A particle in a floor plan of 15 rectangles

· · · A B ·
C · · D E F
G H I J K ·
· L M N O ·

The columns are 2, 3, 3, 2, 2 and 3 wide, and the rows, from the top, 1, 2, 4 and 4 high. Bound the lowest eigenvalue λ of the continuum −∇² in the lettered region, with ψ = 0 on its walls. Where is the coarse lower bound's slack?

Bounds are rounded outwards (lower ones down, upper ones up). Gaps come from the printed bounds.

Enlarging the region lowers λ, so the enclosing 15×11 box gives λ ≥ π²(1/225 + 1/121) ≥ 0.1254. Rounding it into a disc of the same area 110 also lowers it (Faber–Krahn), so λ ≥ 2.4048²π/110 ≥ 0.1651. Along a wall-to-wall chord of length ℓ, the kinetic energy is at least π²/ℓ² per unit probability. Summed over the axis-parallel chords through a point, 1/ℓ² is 1/144 + 1/121 = 265/17424 in J and K; 1/121 + 1/100 = 221/12100 in N and O; 1/144 + 1/64 = 13/576 in H and I; 1/100 + 1/64 = 41/1600 in L and M; 1/121 + 1/49 = 170/5929 in D and E; 1/144 + 1/36 = 5/144 in G; and no less in A, B, C and F. So λ ≥ 265π²/17424 ≥ 0.1501.

The inscribed 10×8 rectangle HIJKLMNO gives λ ≤ 41π²/1600 ≤ 0.2530. A better trial state mixes the normalized ground states of three rectangles, each extended by zero: u₁ on HIJKLMNO (10×8, level 0.2530), u₂ on GHIJK (12×4, level 0.6854) and u₃ on ABDEJKNO (4×11, level 0.6985). Where they overlap, (∫uᵢuⱼ, ∫∇uᵢ·∇uⱼ) is (0.570, 0.128) for u₁u₂; (0.397, 0.0716) for u₁u₃; (0.263, 0.0397) for u₂u₃. These are rounded to the safe side, and ψ = 50u₁ + 2u₂ + 3u₃ has ∫ψ² ≥ 2749.256 and ∫|∇ψ|² ≤ 689.0845, so λ ≤ 0.2507.

Hersch's method gives each shared edge its own number p, and adds p∫ψ² over that edge to the energy on one side and −p∫ψ² on the other, which changes nothing in total. Each rectangle then separates into intervals with these Robin coefficients at their ends (∞ at walls), and λ is at least the lowest rectangle's level. The table gives each interval's two coefficients and its ground state, with rounded constants and coordinates measured within the rectangle, and adds up the exact levels, each rounded down.

rectangle | x ends: ground state | y ends: ground state | level ≥
A | (∞, −0.24): sin(0.593x) | (−1.04, ∞): sinh(0.348(1−y)) | 0.3518 − 0.1210 = 0.2308
B | (0.24, ∞): sin(0.914(2−x)) | (−1.19, ∞): sinh(0.769(1−y)) | 0.8350 − 0.5922 = 0.2428
C | (∞, ∞): sin(πx/2) | (−1.5, ∞): sinh(1.49(2−y)) | 2.4674 − 2.2272 = 0.2402
D | (∞, 0.21): sin(0.900x) | (−0.77, 1.04): sinh(0.758(2−y) + 0.93) | 0.8100 − 0.5754 = 0.2346
E | (−0.21, 1.49): sin(0.415(2−x) + 0.27) | (−0.29, 1.19): sin(0.255(2−y) + 0.21) | 0.1725 + 0.0651 = 0.2376
F | (−1.49, ∞): sinh(1.49(3−x)) | (∞, ∞): sin(πy/2) | −2.2190 + 2.4674 = 0.2484
G | (∞, −0.64): sinh(0.471x) | (∞, 1.5): sin(0.679y) | −0.2222 + 0.4611 = 0.2389
H | (0.64, −0.18): sin(0.161x + 0.25) | (0.11, ∞): sin(0.452(4−y)) | 0.0259 + 0.2046 = 0.2305
I | (0.18, 0.03): cos(0.249x − 0.63) | (0.03, ∞): sin(0.411(4−y)) | 0.0618 + 0.1688 = 0.2306
J | (−0.03, 0.38): cos(0.363x + 0.082) | (0.02, 0.77): sin(0.312(4−y) + 0.39) | 0.1317 + 0.0975 = 0.2292
K | (−0.38, ∞): sin(0.414(2−x)) | (0.02, 0.29): cos(0.240y − 0.083) | 0.1715 + 0.0577 = 0.2292
L | (∞, −0.18): sin(0.374x) | (∞, −0.11): sin(0.307y) | 0.1399 + 0.0939 = 0.2338
M | (0.18, 0.12): cos(0.304x − 0.53) | (∞, −0.03): sin(0.373y) | 0.0922 + 0.1388 = 0.2310
N | (−0.12, 0.44): cos(0.297x + 0.38) | (∞, −0.02): sin(0.380y) | 0.0879 + 0.1440 = 0.2319
O | (−0.44, ∞): sin(0.296(2−x)) | (∞, −0.02): sin(0.380y) | 0.0878 + 0.1440 = 0.2318

Hence λ ≥ 0.2292, set by J and K. Subdividing tightens this. Each row below uses the optimal p on its grid for the lower bound, and Rayleigh–Ritz with piecewise biquadratic functions for the upper one. Graded parts grow as 1:3:5:… from both ends.

parts per side | numbers p | functions | lower | upper | gap/upper | time
1 | 19 | 39 | 0.2310 | 0.2411 | 4.2% | 9 ms
2 equal | 98 | 197 | 0.2346 | 0.2392 | 1.9% | 30 ms
4 equal | 436 | 873 | 0.2366 | 0.2388 | 0.92% | 50 ms
8 equal | 1832 | 3665 | 0.23764 | 0.23859 | 0.40% | 0.2 s
8 graded | 1832 | 3665 | 0.23803 | 0.23851 | 0.20% | 0.2 s
16 graded | 7504 | 15009 | 0.23835 | 0.23849 | 0.059% | 1.0 s

The certificate's 0.2292 closes 87% of the gap between Faber–Krahn's 0.1651 and the upper bound 0.23849.

With undivided rectangles, the best p makes all 15 levels equal, and their Lagrange multipliers act as probabilities. On the best trial state the 15 inequalities have a total slack of 0.23849 − 0.2310 ≈ 0.0075. The shares, uncertified, are:

rectangle | multiplier | trial probability | slack
I | 26.3% | 26.8% | 6.0%
M | 23.8% | 24.5% | 0.8%
J | 15.0% | 14.4% | 40.5%
N | 10.6% | 11.5% | 0.2%
H | 10.2% | 9.4% | 30.1%
L | 7.4% | 7.3% | 3.8%
K | 3.3% | 3.1% | 4.6%
O | 2.0% | 2.2% | <0.1%
G | 0.5% | 0.3% | 7.7%
D | 0.5% | 0.3% | 4.0%
E | 0.4% | 0.2% | 1.9%
the other four together | <0.1% | <0.1% | 0.4%